Lower bounds from spin-reflection positivity for a C₁₂H₁₂ hydrocarbon with one hexagon in the Pariser–Parr–Pople model

The molecule is C₁₂H₁₂, with the SMILES C=CC1=CC(=C)C(C=C)=CC1=C. Its 12 carbons, numbered in that order, have one π orbital each, and the 12 bonds are 1–2–3–4–5–6, 7–8–9, 10–11–12, 3–11, 5–7 and 7–10. The Hamiltonian is H = −Σ tᵢⱼhᵢⱼ + U Σ nᵢ↑nᵢ↓ + Σ Vᵢⱼ(nᵢ − 1)(nⱼ − 1), where hᵢⱼ = Σσ (c†ᵢσ cⱼσ + h.c.) hops along a bond. The hopping tᵢⱼ is 2.2 eV on 2–3, 3–11, 4–5, 5–7, 7–8 and 10–11, and 2.6 eV on the other bonds, with U = 11.26 eV. The geometry is idealized as flat, with bonds of 1.4 Å, regular rings, radial bonds from the rings and 120° angles in the chains; 1–2–3–11 and 5–7–8–9 are trans. The last sum has each pair of atoms once. At r Å apart, Vᵢⱼ is Ohno's form U/√(1 + (Ur/14.4)²) rounded to 0.01 eV, which at the shortest distances gives 7.59 eV at 1.40 Å, 5.25 eV at 2.425 Å and 4.68 eV at 2.80 Å.

E(M) is the lowest energy of this finite lattice model with 12 π electrons and Sᶻ = M, that is, with total spin at least M. We certify these energies and the spin gap.

Bounds are rounded outwards (lower ones down, upper ones up), unless marked ≈. Differences and percentages come from the printed numbers, and errors marked < are rounded up.

Atoms 1, 3, 5, 8, 10 and 12 form one sublattice, against six in the other, and we start from half the difference, M = 0. Exchange particles and holes for the down spins, with a sign on one sublattice. A state becomes a 924×924 matrix W, indexed by the occupations a of six up electrons and b of six down holes. H acts as L(W) = TW + WT + D∘W, where T is the spinless hopping, ∘ multiplies entries, and D(a, b) = ½Σᵢⱼ Vᵢⱼ(aᵢ − bᵢ)(aⱼ − bⱼ) with Vᵢᵢ = 11.26 eV. Moving one electron from atom 1 to 2 costs D = 11.26 − 7.59 = 3.67 eV. The matrix V has no eigenvalue below 1.61 eV, so the cross term −a·Vb is minus a Gram matrix.

Replacing a Hermitian W by |W| can't raise that term and changes no other, so some lowest state has W₀ ⪰ 0 (Lieb). If W ≻ 0 and L(W) ⪰ eW, then E(0) tr(W₀W) = tr(W₀L(W)) ≥ e tr(W₀W). This matrix form of Barta's bound needs only 924×924 factorizations for 853,776 amplitudes. The Hückel levels are ±5.487, ±4.112, ±3.353, ±2.786, ±1.680 and ±0.872 eV. W = 1 has L(W) = 2T, so the lowest six give e ≈ 2×(−18.290) = −36.580 eV. The best determinant found gives −24.43011 eV and a converged Lanczos vector −26.33713 eV. Errors below are measured from the latter, as shares of the correlation energy between the two, 1.90702 eV.

The matrix exp(−βT) is a projected spin-density-wave state, and multiplying its entries by exp(−gD), a Jastrow factor, keeps it positive (β and g are in 1/eV). With tr W² = 1 and δ = 10⁻⁷ added to the diagonal, the largest e and the Rayleigh quotient bracket E(0) (a dash is below −100):

β | g = 0 | g = 0.02 | g = 0.05 | g = 0.07 | g = 0.1
0.3 | [−35.9, −23.2] | [−28.9, −22.9] | [−28.3, −22.3] | [−28.6, −21.7] | [−29.2, −20.7]
0.5 | [–, −24.8] | [−74, −25.1] | [−29.5, −25.2] | [−27.27, −25.0] | [−28.1, −24.6]
0.7 | [–, −24.8] | [–, −25.42] | [−45, −25.88] | [−29.5, −25.96] | [−28.3, −25.77]
1.5 | [–, −24.2] | [–, −25.0] | [−72, −25.81] | [−55, −26.08] | [−44, −26.17]
3 | [–, −24.0] | [–, −24.8] | [–, −25.69] | [–, −25.99] | [−95, −26.11]
10 | [–, −24.0] | [–, −24.8] | [–, −25.68] | [–, −25.98] | [–, −26.10]

The best lower bound here, at β = 0.5 and g = 0.07, errs by 49%, and the best upper bound, at β = 1.5 and g = 0.1, by 8.8%. The latter state's own lower bound is worse than that of W = 1. Lanczos vectors grown from W = 1 needn't be positive, so δ is tuned for their lower bounds.

steps | least eigenvalue of W | δ | E(0) ≥ | error | E(0) ≤ | error
4 | −0.04 | 0.1 | −31.38 | 264% | −20.164 | 324%
8 | −0.01 | 0.1 | −27.82 | 78% | −25.562 | 41%
12 | −0.008 | 0.1 | −29.85 | 184% | −26.302 | 1.8%
16 | −0.001 | 0.01 | −29.90 | 187% | −26.3356 | 0.080%
24 | −2×10⁻⁵ | 10⁻⁴ | −26.52 | 9.6% | −26.33712 | 0.00052%
32 | −2×10⁻⁶ | 3×10⁻⁵ | −26.405 | 3.6% | −26.33713 | <0.0006%

After 82 Lanczos steps, W's eigenvalues begin 0.901, 0.263, 0.159, 0.149 and 0.141, and 18 of the 924 are below 10⁻⁷. With δ = 10⁻⁹ it proves −26.33714 ≤ E(0) ≤ −26.33713 eV, in 6.8 s. Other sectors go the same way.

M | size of W | free electrons | E(M) ≥ | E(M) ≤ | E(M) − E(M − 1)
0 | 924 | −36.580 | −26.3372 | −26.3371 | –
1 | 792 | −34.836 | −24.9134 | −24.9133 | [1.4237, 1.4239]
2 | 495 | −31.476 | −22.1548 | −22.1546 | [2.7585, 2.7588]
3 | 220 | −25.904 | −18.1014 | −18.1013 | [4.0532, 4.0535]
4 | 66 | −19.198 | −13.2981 | −13.2980 | [4.8032, 4.8034]
5 | 12 | −10.974 | −7.2690 | −7.2689 | [6.0290, 6.0292]
6 | 1 | 0.000 | 0.0000 | 0.0000 | [7.2689, 7.2690]

So the ground state is a singlet, and the lowest state of higher spin is 1.4237 to 1.4239 eV above it, against 1.744 eV for free electrons.